Bounds along a uniform stretch of N₂¹²⁺

Two electrons move in the continuum around fixed nuclei: N(1) and N(2) are a distance R apart. In atomic units Ĥ = h₁ + h₂ + 1/r₁₂ + 49/R, with h = −∇²/2 − 7/r_N(1) − 7/r_N(2), and the last term of Ĥ is the Coulomb energy among the centres. The point group is D∞h, of whose rotations about the z axis only multiples of 45° are used to sort the states. Enclose the lowest singlet and triplet at R = 0.15, 0.3, 0.5, 0.8, 1 and 1.5, and the two-electron levels between those sizes.

Bounds are rounded outwards (lower ones down, upper ones up), with a²L rounded down and the tangents' coefficients up. Gaps come from the printed numbers.

Certified lower bounds on the lowest few levels of h are:

R | 1σg | 1σu | 2σg | 1πu
0.15 | −69.985 | −27.964 | −20.539 | −23.127
0.3 | −52.840 | −33.026 | −17.442 | −20.790
0.5 | −41.484 | −34.362 | −14.827 | −18.024
0.8 | −34.039 | −32.598 | −15.262 | −15.005
1 | −31.791 | −31.335 | −15.116 | −13.556
1.5 | −29.190 | −29.169 | −13.070 | −11.137

The electrons' repulsion is positive, so filling those levels gives a lower bound, called bare. Bazley's bound restores part of the repulsion, by the Cauchy–Schwarz inequality 1/r₁₂ ≥ (Q r₁₂ Q)⁻¹ on a set Q of orbital pairs. Correlated Gaussians give the upper bound. If that lies below Bazley's bound ρ on the next level of the same symmetry (or a later one, if several are treated together), their residual, weighted by the inverse kinetic energy, gives a third lower bound (Temple and Lehmann). The lowest singlet has no node and so is totally symmetric, while for other spins the lower bounds are taken over every symmetry and Gaussians are tried in the likeliest. The leading configurations' weights are uncertified. These first tables omit the Coulomb energy among the centres, and give in brackets the gap to the upper bound as a share of the trial function's mean electron repulsion W.

R | lowest singlet found | W | bare | Bazley | ρ | best enclosure
0.15 | ¹Σg⁺ (1σg)² over 99% | 5.893 | −139.970 | −134.383 (7.2%) | −79.55 (above two levels) | [−133.960635, −133.960622] (0.00022%)
0.3 | ¹Σg⁺ (1σg)² over 99% | 4.304 | −105.680 | −101.586 (7.4%) | −63.18 (above two levels) | [−101.266327, −101.266304] (0.00053%)
0.5 | ¹Σg⁺ (1σg)² 99% | 3.110 | −82.968 | −79.903 (6.6%) | −54.7 (above two levels) | [−79.697472, −79.697440] (0.0010%)
0.8 | ¹Σg⁺ (1σg)² 85%, (1σu)² 14% | 1.701 | −68.078 | −66.013 (4.2%) | −62.19 | [−65.941016, −65.940748] (0.016%)
1 | ¹Σg⁺ (1σg)² 64%, (1σu)² 35% | 1.086 | −63.582 | −62.181 (4.1%) | −59.27 | [−62.136116, −62.135947] (0.016%)
1.5 | ¹Σg⁺ (1σg)² 50%, (1σu)² 49% | 0.672 | −58.380 | −57.688 (1.1%) | −54.62 | [−57.681106, −57.680870] (0.035%)

R | lowest triplet found | W | bare | Bazley | ρ | best enclosure
0.15 | ³Σu⁺ 1σg 1σu over 99% | 3.061 | −97.949 | −94.885 (1.6%) | −80.34 | [−94.836491, −94.836043] (0.015%)
0.3 | ³Σu⁺ 1σg 1σu over 99% | 2.697 | −85.866 | −83.198 (2.2%) | −63.98 | [−83.1385725, −83.1384784] (0.0035%)
0.5 | ³Σu⁺ 1σg 1σu over 99% | 1.997 | −75.846 | −73.865 (1.8%) | −52.42 | [−73.8300272, −73.8299881] (0.0020%)
0.8 | ³Σu⁺ 1σg 1σu over 99% | 1.296 | −66.637 | −65.342 (1.0%) | −46.21 | [−65.3284459, −65.3284288] (0.0013%)
1 | ³Σu⁺ 1σg 1σu over 99% | 1.024 | −63.126 | −62.101 (3.6%) | −44.93 | [−62.0644509, −62.0644377] (0.0013%)
1.5 | ³Σu⁺ 1σg 1σu over 99% | 0.671 | −58.359 | −57.688 (1.1%) | −41.07 | [−57.6807318, −57.6807067] (0.0037%)

R | triplet − singlet with Bazley's bounds | with the best
0.15 | [39.075622, 39.546957] | [39.124131, 39.124592]
0.3 | [18.068304, 18.4475216] | [18.1277315, 18.1278486]
0.5 | [5.832440, 6.0730119] | [5.8674128, 5.8674839]
0.8 | [0.598748, 0.6845712] | [0.6123021, 0.6125872]
1 | [0.034947, 0.1165623] | [0.0714961, 0.0716783]
1.5 | [−0.007130, 0.0072933] | [0.0001382, 0.0003993]

Scaling lengths by R turns R²Ĥ into a kinetic energy plus R times a fixed potential, so for the total energy R²E is concave. At each size a, adding the centres' unrounded energy gives totals L ≤ E ≤ U. Chords of a²L bound R²E from below, and the trial function, of kinetic energy T, gives the tangent a²T + a(U − T)R from above. U is raised by 0.0001, which covers the rounding of T for R ≥ a/2.

a | singlet [L, U] | T | a²L | tangent | halfway to the next size
0.15 | [192.7060, 192.7062] | 88.5330 | 4.3358 | 1.9920 + 15.6260R | E(0.225) ∈ [97.9, 107.3]
0.3 | [62.0670, 62.0672] | 55.0052 | 5.5860 | 4.9505 + 2.1186R | E(0.4) ∈ [31.7, 36.3]
0.5 | [18.3025, 18.3027] | 42.9108 | 4.5756 | 10.7277 − 12.3040R | E(0.65) ∈ [1.8, 6.5]
0.8 | [−4.6911, −4.6906] | 45.1989 | −3.0024 | 28.9273 − 39.9116R | E(0.9) ∈ [−10.0, −8.6]
1 | [−13.1362, −13.1358] | 48.1310 | −13.1362 | 48.1310 − 61.2668R | E(1.25) ∈ [−22.3, −18.2]
1.5 | [−25.0145, −25.0141] | 48.9534 | −56.2827 | 110.1452 − 110.9512R | —

a | triplet [L, U] | T | a²L | tangent | halfway to the next size
0.15 | [231.8301, 231.8308] | 77.1986 | 5.2161 | 1.7370 + 23.1949R | E(0.225) ∈ [122, 137]
0.3 | [80.1947, 80.1950] | 66.1479 | 7.2175 | 5.9534 + 4.2142R | E(0.4) ∈ [41.4, 47.4]
0.5 | [24.1699, 24.1702] | 54.7239 | 6.0424 | 13.6810 − 15.2768R | E(0.65) ∈ [4.0, 8.9]
0.8 | [−4.0785, −4.0783] | 49.2784 | −2.6103 | 31.5382 − 42.6853R | E(0.9) ∈ [−9.7, −8.4]
1 | [−13.0645, −13.0643] | 48.8852 | −13.0645 | 48.8852 − 61.9495R | E(1.25) ∈ [−22.2, −18.2]
1.5 | [−25.0141, −25.0139] | 48.9563 | −56.2818 | 110.1517 − 110.9553R | —